Cutting a 16-site piece of the square lattice into fragments: lower bounds in the Hubbard model

The sites, with one orbital each, lie on a square grid:

 1   2   3   4   5   6
 7   8   9      10  11  12
    13  14          15  16

The 20 nearest-neighbour bonds are 1–2–3–4–5–6, 7–8–9, 10–11–12, 13–14, 15–16, 1–7, 2–8, 3–9, 5–10, 6–11, 8–13, 9–14, 11–15 and 12–16. The Hamiltonian is H = −t Σ hᵢⱼ + U Σ nᵢ↑nᵢ↓, where hᵢⱼ = Σσ (c†ᵢσ cⱼσ + h.c.) hops along a bond. Here t = 1 and U = 8, so energies are in units of t.

We bound E₀, the lowest energy of this finite lattice model with 15 electrons, using interacting pieces of at most six sites.

Bounds are rounded outwards (lower ones down, upper ones up), unless marked “about”. Gaps and percentages come from the printed numbers.

From above, the best determinant found gives −5.893 and a matrix-product state of bond dimension 200 gives E₀ ≤ −7.582, with a hopping energy of −11.9. For a lower bound, put xᵢ = nᵢ − 1 and qᵢ = xᵢ²/2. Since Σxᵢ = −1, the on-site terms equal 8Σqᵢ − 4, and any multiple μ(Σxᵢ + 1) can be subtracted. If H is cut into pieces, E₀ is at least the sum of their lowest eigenvalues, each taken over all electron numbers N and spins S (Anderson's bound).

Start with the bonds. Each term is shared equally among those of the 20 pieces that contain it. Here μ = −3.6, which leaves a constant of −0.4. Like pieces share a row.

piece | how many | N, S | energy ≥
−h₁₂ + 4q₁ + (8/3)q₂ + 1.8x₁ + 1.2x₂ | 6 | 2, 0 | −0.953
−h₁₇ + 4(q₁ + q₇) + 1.8(x₁ + x₇) | 4 | 2, 0 | −0.829
−h₂₃ + (8/3)(q₂ + q₃) + 1.2(x₂ + x₃) | 2 | 2, 0 | −1.071
−h₂₈ + (8/3)q₂ + 2q₈ + 1.2x₂ + 0.9x₈ | 2 | 2, 0 | −1.156
−h₆,₁₁ + 4q₆ + 2q₁₁ + 1.8x₆ + 0.9x₁₁ | 6 | 2, 0 | −1.042

So E₀ ≥ −0.4 − 6×0.953 − 4×0.829 − 2×1.071 − 2×1.156 − 6×1.042 = −20.140. The pieces' ground states disagree: ⟨q₇⟩ is 0.073 in {1, 7} but 0.111 in {7, 8} (the symmetry-averaged trial state has 0.045). Moving a little of a term to the piece where it contributes the higher energy raises the sum.

The next table tunes the shares, then adds a free-electron piece that spans the whole graph (its minimum is −Σ|one-electron levels|), and then lets overlapping pieces trade terms Sᵢ·Sⱼ, xᵢxⱼ and longer hops that cancel in the sum. Each entry has its own tuned μ. A linking piece is a bond that those rings miss, with its neighbours if that makes at most six.

pieces | how many | sites in each | equal | tuned | free piece | trades | gap/hopping energy | seconds
bonds | 20 | 2 | −20.09 | −19.97 | −15.80 | −15.80 | 69% | 1.2
stars (a site and its neighbours) | 16 | 3–5 | −12.18 | −10.42 | −10.42 | −10.30 | 23% | 4.1
connected triples | 34 | 3 | −13.98 | −12.89 | −12.76 | −12.40 | 40% | 4.5
squares with linking pieces | 7 | 4–5 | −10.21 | −9.47 | −9.47 | −9.36 | 15% | 3.3
connected sets of four | 51 | 4 | −13.13 | −9.59 | −9.59 | −9.26 | 14% | 20
fused squares (joined in pairs where they share a bond) with linking pieces | 6 | 4–6 | −9.68 | −9.03 | −9.03 | −8.93 | 11% | 7.1

For the fused squares with linking pieces, the three steps remove 31%, 0% and 5% of the equal shares' gap. The connected sets of four end above the squares with linking pieces, although the latter have up to five sites. Without the free piece, the tuned bonds do worse than simply dropping U, which gives about −19.71.

Here is a whole certificate on the fused squares with linking pieces, with the shares from the column “tuned” rounded. Here μ = −2.6, which leaves a constant of −1.4. Copies are images under the symmetries of H. A piece's slack is its mean in the symmetry-averaged trial state less its bound.

piece | copies | N, S | energy ≥ | slack
−(h₁₂ + h₁₇ + h₇₈) − 0.5h₂₃ − 0.8h₂₈ − 0.2(h₃₉ + h₈₉) + 8(q₁ + q₇) + 6.2q₂ + 1.9q₃ + 4q₈ + 1.1q₉ + 2.6(x₁ + x₇) + 2.1x₂ + 0.6x₃ + 1.3x₈ + 0.3x₉ | 2 | 6, 0 | −1.683 | 0.280
−0.3(h₂₃ + h₃₉ + h₄₅) − 0.6h₃₄ + 0.7(q₂ + q₉) + 3q₃ + 3.3q₄ + 0.9q₅ + 0.2(x₂ + x₉) + 0.9x₃ + 1.1x₄ + 0.3x₅ | 1 | 4, 0 | −0.727 | 0.160
−0.4h₃₄ − 0.7h₄₅ − 0.3(h₅₆ + h₅,₁₀) + 1.2q₃ + 4.7q₄ + 4.6q₅ + q₆ + q₁₀ + 0.5x₃ + 1.5x₄ + 1.2x₅ + 0.3(x₆ + x₁₀) | 1 | 4, 1 | −0.648 | 0.150
−0.7(h₅₆ + h₅,₁₀) − (h₆,₁₁ + h₁₀,₁₁) + 2.5q₅ + 7(q₆ + q₁₀) + 4.6q₁₁ + 1.1(x₅ + x₁₁) + 2.3(x₆ + x₁₀) | 1 | 4, 0 | −1.408 | 0.409
−(h₁₁,₁₂ + h₁₁,₁₅ + h₁₂,₁₆ + h₁₅,₁₆) + 3.4q₁₁ + 8(q₁₂ + q₁₅ + q₁₆) + 1.5x₁₁ + 2.6(x₁₂ + x₁₅ + x₁₆) | 1 | 4, 0 | −1.532 | 0.220

So E₀ ≥ −1.4 − 2×1.683 − 0.727 − 0.648 − 1.408 − 1.532 = −9.081. The slacks of all copies add up to 1.499, which is this certificate's gap, and 37% of that lies in the piece on {1, 2, 3, 7, 8, 9} and its image. The best entry in the table of all the cuts gives −8.93 ≤ E₀ ≤ −7.582.